Is there a gap in a chain of 4 species with biased exchange?

Each site of an infinite chain has the states |0⟩, |1⟩, |2⟩, |3⟩, and H = Σhᵢ, where hᵢ acts on 2 consecutive sites as P₁ + P₂ + 3P₃ + 2P₄ + 3P₅, with orthogonal projectors on
P₁: 2|01⟩ − |10⟩
P₂: |02⟩ − 4|20⟩
P₃: 2|03⟩ − 3|30⟩
P₄: 2|12⟩ − |21⟩
P₅: 3|13⟩ − |31⟩
Bound Δ, the infimum of the positive spectrum over all finite defects and domain walls between zero-energy states.

All bounds are rounded outwards (lower ones down, upper ones up).

The moves conserve the counts N(1), N(2) and N(3). Up to period 3, the repeating patterns on which no term acts are 0, 1, 2, 3, 23, 223 and 233.

Upper bounds. H maps a finite defect in such patterns only to other shapes and positions of it, and any positive level among these is at least Δ (z is the Bloch phase per step, tried at ±1). A search of hundreds of defects for low levels gave these examples:
- …000 2 000… only hops, in steps of 1. On it 17H = 17 − 4z − 4z⁻¹. At z = 1 this is 9/17.
- …000 3 000… only hops, in steps of 1. On it 13H = 39 − 18z − 18z⁻¹. At z = 1 this is 3/13.
- …000 1 000… only hops, in steps of 1. On it 5H = 5 − 2z − 2z⁻¹. At z = 1 this is 1/5.
- …000 23 111… reaches more than 1000 shapes. Keeping 3, 10, 40, 200, 1000 of them, always adding the narrowest neighbour (widths up to 3, 4, 5, 7, 8), and minimizing ⟨H²⟩/⟨H⟩, which ignores zero modes, gives Δ ≤ 1.25, 0.667, 0.0919, 0.0256, 0.0233.

On 3 sites, h₁+h₂ splits the strings on which it acts into connected classes. Those with the lowest nonzero levels are:
001 010 100 (and 1 more with this spectrum): [[4,−2,0], [−2,5,−2], [0,−2,1]]/5, eigenvalues 0, 3/5, 7/5
002 020 200 (and 1 more with this spectrum): [[1,−4,0], [−4,17,−4], [0,−4,16]]/17, eigenvalues 0, 13/17, 21/17
012 021 102 120 201 210: [[204,−68,−34,0,0,0], [−68,39,0,0,−20,0], [−34,0,22,−20,0,0], [0,0,−20,216,0,−68], [0,−20,0,0,148,−34], [0,0,0,−68,−34,51]]/85, eigenvalues 0, 0.246, 0.298, 1.84, 2.74, …
013 031 103 130 301 310: [[455,−117,−52,0,0,0], [−117,159,0,0,−180,0], [−52,0,146,−180,0,0], [0,0,−180,621,0,−117], [0,−180,0,0,374,−52], [0,0,0,−117,−52,65]]/130, eigenvalues 0, 0.399, 0.765, 3.31, 4.13, …
023 203 230: [[13,−52,0], [−52,412,−306], [0,−306,459]]/221, characteristic polynomial x(221x² − 884x + 471), eigenvalues 0, 0.633, 3.37
032 302 320: [[204,−306,0], [−306,472,−52], [0,−52,208]]/221, characteristic polynomial x(221x² − 884x + 636), eigenvalues 0, 0.941, 3.06
112 121 211 (and 1 more with this spectrum): [[8,−4,0], [−4,10,−4], [0,−4,2]]/5, eigenvalues 0, 6/5, 14/5

Lower bounds. Let εₘ be the least nonzero level of m consecutive terms with open ends. Terms more than 1 apart commute, so their products are ≥ 0, and ‖h‖ ≤ 3. Squaring the block and adding its translates, as Knabe did, then gives Δ ≥ (mεₘ − 3)/(m − 1), which no length below makes positive. A semidefinite program also looks for a γ for which H² − γH splits into positive m-term pieces and positive distant products, so Δ ≥ γ.
m | largest matrix | εₘ ≥ | in the class of | unknowns in the program | γ | seconds
2 | 6 | 0.2463 | 012 | 5 | fails (≈ −0.76) | 0.02
3 | 12 | 0.0892 | 0112 | 72 | fails (≈ −0.25) | 0.07
4 | 30 | 0.0399 | 01123 | 795 | fails (≈ −0.14) | 0.5
5 | 90 | 0.0184 | 011122 | 8180 | fails (≈ −0.083) | 74

So Δ ≤ 0.0233, and none of these lower bounds is positive.